Local energies for atoms coupled to cavities on a graph of eight sites and eleven bonds

The bonds ⟨ij⟩ are 1–2, 1–3, 2–4, 2–5, 2–6, 2–7, 3–4, 3–5, 3–7, 3–8, 6–8. N bosonic excitations hop by −Σ t(bᵢ†bⱼ + bⱼ†bᵢ). On sites 1, 4, 5, 6, 7 and 8 a two-level atom holds at most one, at energy δ, and elsewhere a cavity holds any number, at energy 0. Enclose the lowest eigenvalue E₀ for
  (a) N = 2; t = 2; δ = −3
  (b) N = 2; t = 1; δ = 1
  (c) N = 2; t = 3; δ = 2

Bounds are rounded outwards (lower ones down, upper ones up). Percentages come from the rounded numbers as printed.

(a) Use the symmetric wavefunction ψ of the N positions, labelled by the sites' occupations. A hop from a site with n bosons then carries a factor n. No off-diagonal element is positive, so by Perron–Frobenius some ground state is nonnegative and has every symmetry. Up to the site permutations (1 4 5 7), (1 4) and (2 3)(6 8), the amplitudes (with their weights) are ψ₁ on 11000000 (16), ψ₂ on 10010000 (12), ψ₃ on 10000100 (16), ψ₄ on 02000000 (2), ψ₅ on 01100000 (2), ψ₆ on 01000100 (4), ψ₇ on 01000001 (4), ψ₈ on 00000101 (2). The weight w counts the configurations that share an amplitude, times N!/Π nᵢ!. H is symmetric for the squared norm Σ wψ², and ⟨H⟩ = Σ wψ(Hψ)/Σ wψ². On the amplitudes, H acts as
  (Hψ)₁ = −3ψ₁ − 6ψ₂ − 2ψ₃ − 2ψ₄ − 2ψ₅
  (Hψ)₂ = −8ψ₁ − 6ψ₂
  (Hψ)₃ = −2ψ₁ − 8ψ₃ − 2ψ₆ − 2ψ₇
  (Hψ)₄ = −16ψ₁ − 4ψ₆
  (Hψ)₅ = −16ψ₁ − 4ψ₇
  (Hψ)₆ = −8ψ₃ − 2ψ₄ − 3ψ₆ − 2ψ₇
  (Hψ)₇ = −8ψ₃ − 2ψ₅ − 2ψ₆ − 3ψ₇ − 2ψ₈
  (Hψ)₈ = −4ψ₇ − 6ψ₈
The row sums are −15, −14, −14, −20, −20, −15, −17, −10, so E₀ ≥ −20 (Gershgorin).

For any positive ψ, the lowest level is a weighted average of the entry-by-entry ratios Hψ/ψ, as the overlap of ψ with that nonnegative ground state shows. So the least ratio is a lower bound (Barta), while ⟨H⟩ is an upper bound. ψ = (4, 4, 3, 5, 5, 4, 4, 2) gives Hψ = (−62, −56, −48, −80, −80, −54, −58, −28), with ratios −15.5, −14, −16, −16, −16, −13.5, −14.5, −14. The least gives E₀ ≥ −16, and ⟨H⟩ = (−3968 − 2688 − 2304 − 800 − 800 − 864 − 928 − 112)/(256 + 192 + 144 + 50 + 50 + 64 + 64 + 8) = −3116/207 ≤ −15.0531.

ψ = (15, 13, 13, 20, 20, 15, 16, 7) gives Hψ = (−229, −198, −196, −300, −304, −221, −236, −106), with ratios of about −15.27, −15.23, −15.08, −15, −15.2, −14.73, −14.75, −15.14. The least gives E₀ ≥ −229/15 ≥ −15.2667, and ⟨H⟩ = (−54960 − 30888 − 40768 − 12000 − 12160 − 13260 − 15104 − 1484)/(3600 + 2028 + 2704 + 800 + 800 + 900 + 1024 + 98) ≤ −15.1099.

Hence −15.2667 ≤ E₀ ≤ −15.1099, a gap of 1.7% of the trial energy's depth below the best unsymmetrized configuration (at −6). Numerically (uncertified) E₀ ≈ −15.1162, so the lower bound has 96% of the slack.

(b) Now
  (Hψ)₁ = ψ₁ − 3ψ₂ − ψ₃ − ψ₄ − ψ₅
  (Hψ)₂ = −4ψ₁ + 2ψ₂
  (Hψ)₃ = −ψ₁ + ψ₃ − ψ₆ − ψ₇
  (Hψ)₄ = −8ψ₁ − 2ψ₆
  (Hψ)₅ = −8ψ₁ − 2ψ₇
  (Hψ)₆ = −4ψ₃ − ψ₄ + ψ₆ − ψ₇
  (Hψ)₇ = −4ψ₃ − ψ₅ − ψ₆ + ψ₇ − ψ₈
  (Hψ)₈ = −2ψ₇ + 2ψ₈
The row sums are −5, −2, −2, −10, −10, −5, −6, 0, so E₀ ≥ −10.

ψ = (3, 2, 2, 6, 6, 3, 3, 1) gives Hψ = (−17, −8, −7, −30, −30, −14, −15, −4), with ratios of about −5.67, −4, −3.5, −5, −5, −4.67, −5, −4. The least gives E₀ ≥ −17/3 ≥ −5.6667, and ⟨H⟩ = (−816 − 192 − 224 − 360 − 360 − 168 − 180 − 8)/(144 + 48 + 64 + 72 + 72 + 36 + 36 + 2) = −1154/237 ≤ −4.8691.

ψ = (10, 6, 5, 19, 19, 8, 9, 3) gives Hψ = (−51, −28, −22, −96, −98, −40, −41, −12), with ratios of about −5.1, −4.67, −4.4, −5.05, −5.16, −5, −4.56, −4. The least gives E₀ ≥ −98/19 ≥ −5.1579, and ⟨H⟩ = (−8160 − 2016 − 1760 − 3648 − 3724 − 1280 − 1476 − 72)/(1600 + 432 + 400 + 722 + 722 + 256 + 324 + 18) ≤ −4.9476.

Hence −5.1579 ≤ E₀ ≤ −4.9476, a gap of 4.3% of the trial energy's depth below the best unsymmetrized configuration (at 0). Numerically E₀ ≈ −4.9631, so the lower bound has 93% of the slack.

(c) Now
  (Hψ)₁ = 2ψ₁ − 9ψ₂ − 3ψ₃ − 3ψ₄ − 3ψ₅
  (Hψ)₂ = −12ψ₁ + 4ψ₂
  (Hψ)₃ = −3ψ₁ + ψ₃ − 3ψ₆ − 3ψ₇
  (Hψ)₄ = −24ψ₁ − 6ψ₆
  (Hψ)₅ = −24ψ₁ − 6ψ₇
  (Hψ)₆ = −12ψ₃ − 3ψ₄ + 2ψ₆ − 3ψ₇
  (Hψ)₇ = −12ψ₃ − 3ψ₅ − 3ψ₆ + 2ψ₇ − 3ψ₈
  (Hψ)₈ = −6ψ₇ + 4ψ₈
The row sums are −16, −8, −8, −30, −30, −16, −19, −2, so E₀ ≥ −30.

ψ = (3, 2, 2, 5, 5, 3, 3, 1) gives Hψ = (−48, −28, −25, −90, −90, −42, −45, −14), with ratios −16, −14, −12.5, −18, −18, −14, −15, −14. The least gives E₀ ≥ −18, and ⟨H⟩ = (−2304 − 672 − 800 − 900 − 900 − 504 − 540 − 28)/(144 + 48 + 64 + 50 + 50 + 36 + 36 + 2) = −3324/215 ≤ −15.4604.

ψ = (10, 6, 5, 18, 19, 8, 9, 3) gives Hψ = (−160, −96, −76, −288, −294, −125, −132, −42), with ratios of about −16, −16, −15.2, −16, −15.47, −15.625, −14.67, −14. The least gives E₀ ≥ −16, and ⟨H⟩ = (−25600 − 6912 − 6080 − 10368 − 11172 − 4000 − 4752 − 252)/(1600 + 432 + 400 + 648 + 722 + 256 + 324 + 18) = −4321/275 ≤ −15.7127.

Hence −16 ≤ E₀ ≤ −15.7127, a gap of 1.8% of the trial energy's depth below the best unsymmetrized configuration (at 0). Numerically E₀ ≈ −15.7318, so the lower bound has 93% of the slack.